Two-dimensional OHe⁹⁺ at a bond length of 0.5, odd in x: a lower bound from the local energy, built term by term

An electron moves in the xz plane around two fixed nuclei on the z axis: A, of charge 8, at z = −0.25, and B, of charge 2, at z = 0.25. Its distances are a from A and b from B. E is the lowest level that is odd in x. In atomic units, without the constant Coulomb energy between A and B,
  H = −∇²/2 + V, with V = −8/a − 2/b.
A large variational calculation gives E ≈ −17.9280 (computed), and the continuum for this symmetry starts at 0. The task is to prove a lower bound without a basis set.

Use the elliptic coordinates λ = 2(a + b) and μ = 2(a − b), and let p = λ² − μ², so that λ ≥ 1, −1 ≤ μ ≤ 1 and V = 24μ/p − 40λ/p. The lowest state is unique and has no nodes beyond those that its symmetry forces, so it is χ times a function of λ and μ, where χ = x. As ∇²χ = 0, ∇²(χf) = χΔf, where Δf = ∇²f + 2∇χ·∇f/χ. Then
  |∇λ|² = 16(λ² − 1)/p, |∇μ|² = 16(1 − μ²)/p, ∇λ·∇μ = 0, Δλ = 48λ/p, Δμ = −48μ/p.

The local energy of φ = χ exp(−S) is
  W = Hφ/φ = V + ΔS/2 − |∇S|²/2.
For any state ψ of this form, integration by parts gives ⟨ψ|H − W|ψ⟩ = ∫|∇ψ − ψ∇φ/φ|²/2 ≥ 0, so E ≥ inf W (Barta's inequality). Here S must be finite inside the region. It may have cusps, but no kink across a line, which would add a delta function to W. W is concave in the coefficients of S, so optimizing them is a convex problem with one constraint for each configuration, and only a few constraints are active. Adding a multiple of f to S changes W at the rate Δf/2 − ∇S·∇f. It can raise the best bound by at most its coefficient times the sum of these rates, weighted by the active constraints' Lagrange multipliers. Limits are for ε → 0⁺. Where W diverges, the constraint is that its leading coefficient is not negative, and the rates are those of that coefficient. The rates use the printed coefficients. Multipliers and optimized values are only computed. The multipliers add up to 1, apart from those where W diverges, and negligible ones are left out. “Proved” means that W ≥ the bound, with its denominators cleared, was verified rigorously for all configurations by Bernstein subdivision. Proved bounds are rounded down, and the gaps and their percentages come from the bounds and E as printed.

Start with S = αλ + βμ, for which
  W = −8α²(λ² − 1)/p − 8β²(1 − μ²)/p + 8(3α − 5)λ/p + 24(1 − β)μ/p.
With β = 1 and α = 1.67, E ≥ −22.4 is proved, which leaves a gap of 4.5 to the computed E.
At the optimum, the active constraints are:
  (1) λ = 3, μ = 1 (on the axis, 0.50 from B): W = −8α² + 9α − 3β − 12, multiplier 1
  (2) λ = 1, μ = ε − 1 (at A): εW → 12α + 12β − 32, multiplier 0.86
  (3) λ = 1 + ε, μ = 1 (at B): εW → 12α − 12β − 8, multiplier 0.61
Constraint (1) lies on μ = 1, where
  W = −8α² + 24(1 − β)/(λ² − 1) + 8(3α − 5)λ/(λ² − 1).

Each new term comes from a scan of simple ones, with constants sized from the variational wave function. Every candidate in turn is added, with all the coefficients roughly optimized, and one is picked by how much of the gap it closes, with a penalty for a long Δf. The other candidates shown are sampled afterwards, favouring those that gain, but leaving out any that beat it or nearly tie. Pairs of the candidates shown are tried too, though some may be skipped. A pair is kept only if it looks clearly better than those tried that include the term picked and have no tiny coefficient. The search also tries dropping a term that it added earlier, or changing any constant in it. These tries are reported only when they are adopted.

Round 1. About 35 candidates are tried for a term γf, including these:
  f = λμ², Δf = 16λ(2 − 5μ²)/p.
  f = ln(1.5 − μ), Δf = (48μ/(1.5 − μ) − 16(1 − μ²)/(1.5 − μ)²)/p.
  f = ln(3 − μ²), Δf = (32(4μ² − 1)/(3 − μ²) + 64(μ⁴ − μ²)/(3 − μ²)²)/p.
  f = λ/(2 + λ), Δf = (48λ/(2 + λ) + 16(2 − 5λ²)/(2 + λ)² + 32(λ³ − λ)/(2 + λ)³)/p.
  f = μ², Δf = 32(1 − 4μ²)/p.
  f = ln(2 + λ), Δf = (48λ/(2 + λ) − 16(λ² − 1)/(2 + λ)²)/p.
With all the coefficients optimized again:
  f | rates at (1), (2), (3) | weighted sum | best γ | bound
  λμ² | −36, −12, −12 | −54 | −0.16 | −19.4
  ln(1.5 − μ) | 6, −4.8, 24 | 17 | 0.68 | −18.1
  ln(3 − μ²) | 3, 12, 12 | 21 | 0.32 | −18.5
  λ/(2 + λ) | −1.7, 2.7, 2.7 | 2.3 | no gain (meaning under about 1% of what is left to gain)
  μ² | −6, −24, −24 | −41 | −0.14 | −18.4
  ln(2 + λ) | −3.9, 4, 4 | 2.0 | no gain
Keep ln(1.5 − μ), so that S = αλ + βμ + γ ln(1.5 − μ).
With γ = 0.68, β = 1.536 and α = 1.43, E ≥ −18.127 is proved, which leaves a gap of 0.20.
At the optimum, the active constraints are:
  (1) λ = 1.65, μ = −0.09 (0.39 from A): multiplier 0.63
  (2) λ = 1.65, μ = −0.91 (0.19 from A): multiplier 0.37

Round 2. About 35 candidates are tried for a term δf, including these:
  f = λ/(2 + λ).
  f = μ²/λ, Δf = 16(2/λ − 2μ²/λ³ − 9μ²/λ)/p.
  f = 1/λ², Δf = −96/(λ⁴p).
  f = λ², Δf = 32(4λ² − 1)/p. It makes ε²W → −32δ² at λ = 1/ε + 1, μ = 0, so δ = 0.
  f = ln(1 + λ − μ), Δf = (48(λ + μ)/(1 + λ − μ) + 16(μ² − λ²)/(1 + λ − μ)²)/p.
With all the coefficients optimized again:
  f | rates at (1), (2) | weighted sum | best δ | bound
  λ/(2 + λ) | −0.41, −0.58 | −0.47 | −0.33 | −17.965
  μ²/λ | 4.18, −7.18 | −0.023 | no gain
  1/λ² | 4.1, 5.8 | 4.7 | 0.017 | −18.050
  ln(1 + λ − μ) | 1.0, −3.3 | −0.59 | −0.10 | −18.081
Keep λ/(2 + λ), so that S = αλ + βμ + γ ln(1.5 − μ) + δλ/(2 + λ).
With δ = −0.33, γ = 0.675, β = 1.5298 and α = 1.4803, E ≥ −17.967 is proved, which leaves a gap of 0.039.
At the optimum, the active constraints are:
  (1) λ = 2.1, μ = −0.1 (0.50 from A): multiplier 0.78
  (2) λ = 1.19, μ = −0.93 (0.065 from A): multiplier 0.11
  (3) λ = 1.17, μ = −0.09 (0.27 from A): multiplier 0.1
  (4) λ = 2, μ = −0.93 (0.27 from A): multiplier 0.01

Round 3. Try other constants in the term ln(1.5 − μ), written as ln(1 + k − μ):
  k = 0.1: −18.039
  k = 0.2: −18.013
  k = 1: −17.941
  k = 3: −18.044
Keep k = 1, so that S = αλ + βμ + γ ln(2 − μ) + δλ/(2 + λ).
With δ = −0.33, γ = 0.98, β = 1.5903 and α = 1.4787, E ≥ −17.9413 is proved, which leaves a gap of 0.013.
At the optimum, the active constraints are:
  (1) λ = 2.09, μ = −0.68 (0.35 from A): multiplier 0.54
  (2) λ = 1.18, μ = −0.68 (0.13 from A): multiplier 0.2
  (3) λ = 2.1, μ = 0.3 (0.45 from B): multiplier 0.19
  (4) λ = 1.2, μ = 0.3 (0.23 from B): multiplier 0.07

Round 4. About 30 candidates are tried for a term ηf, including these:
  f = μ²/(1 + μ²), Δf = −32(7μ² − 1)/((1 + μ²)³(λ² − μ²)).
  f = ln(λ² + μ²), Δf = 64(1 + λ² + μ²)/(λ² + μ²)².
  f = ln(1 + μ²), Δf = (32(1 − 4μ²)/(1 + μ²) + 64(μ⁴ − μ²)/(1 + μ²)²)/p.
  f = μ⁴/λ², Δf = 96(2μ²/λ² − μ⁴/λ⁴ − 4μ⁴/λ²)/p.
  f = λμ².
With all the coefficients optimized again:
  f | rates at (1), (2), (3), (4) | weighted sum | best η | bound
  μ²/(1 + μ²) | −1.2, −5.1, −0.67, −2.1 | −1.9 | −0.0025 | −17.9368
  ln(λ² + μ²) | −8.43, 22.7, −8.73, 18.7 | −0.36 | no gain
  ln(1 + μ²) | −0.82, −3.5, −0.22, −0.69 | −1.2 | −0.0051 | −17.9349
  μ⁴/λ² | 1.8, 9.6, 0.32, 2.8 | 3.1 | 0.00038 | −17.9400
  λμ² | −2.9, 11, 0.086, 2.5 | 0.83 | no gain
Keep ln(1 + μ²), so that S = αλ + βμ + γ ln(2 − μ) + δλ/(2 + λ) + η ln(1 + μ²).
With η = −0.005, δ = −0.33, γ = 0.937, β = 1.56943 and α = 1.4783, E ≥ −17.9353 is proved, which leaves a gap of 0.0073.
At the optimum, the active constraints are:
  (1) λ = 2.09, μ = −0.81 (0.32 from A): multiplier 0.683
  (2) λ = 1.18, μ = −0.11 (0.27 from A): multiplier 0.21
  (3) λ = 1.18, μ = 0.24 (0.24 from B): multiplier 0.05
  (4) λ = 1.18, μ = −0.81 (0.093 from A): multiplier 0.05
  (5) λ = 2.1, μ = −0.1 (0.50 from A): multiplier 0.007

Round 5. About 25 candidates are tried for a term ζf, including these:
  f = ln(3 + μ), Δf = (16(μ² − 1)/(3 + μ)² − 48μ/(3 + μ))/p.
  f = ln(0.3 + μ²), Δf = (32(1 − 4μ²)/(0.3 + μ²) + 64(μ⁴ − μ²)/(0.3 + μ²)²)/p.
  f = μ².
  f = ln(λ² + μ²).
  f = ln(3 − μ²).
  f = λμ, Δf = 0.
  f = μ²/(1 + μ²).
With all the coefficients optimized again:
  f | rates at (1), (2), (3), (4), (5) | weighted sum | best ζ | bound
  ln(3 + μ) | 1.4, −4.5, −5.5, 7.0, −1.4 | 0.076 | 0.041 | −17.9336
  ln(0.3 + μ²) | −6.3, 42, −0.070, −32, 13 | 3.0 | 0.00025 | −17.9347
  μ² | −4.0, 14, 3.6, −20, 4.3 | −0.58 | −0.0051 | −17.9333
  ln(λ² + μ²) | −9.1, 30, 23, 17, −7.9 | 2.0 | no gain
  ln(3 − μ²) | 1.4, −4.7, −1.4, 6.9, −1.4 | 0.23 | 0.0066 | −17.9342
  λμ | 13, −15, −15, −1.2, −6.7 | 4.9 | no gain
  μ²/(1 + μ²) | −2.3, 13, 1.0, −12, 4.1 | 0.64 | 0.0023 | −17.9342
Keep μ², so that S = αλ + βμ + γ ln(2 − μ) + δλ/(2 + λ) + η ln(1 + μ²) + ζμ².
With ζ = −0.005, η = −0.009, δ = −0.332, γ = 0.845, β = 1.5248 and α = 1.47856, E ≥ −17.9335 is proved, which leaves a gap of 0.0055.
The search went further, but those steps are left out, as each gained little or was not proved.

In all, S = 1.47856λ + 1.5248μ + 0.845 ln(2 − μ) − 0.332λ/(2 + λ) − 0.009 ln(1 + μ²) − 0.005μ²
gives E ≥ −17.9335. The gap is 0.12% of the first one, and 0.031% of the binding energy. Optimized, all the terms give −17.9333, and leaving out one that was added earlier would give:
  without ln(2 − μ): −18.126
  without λ/(2 + λ): −18.093
  without ln(1 + μ²): −17.9402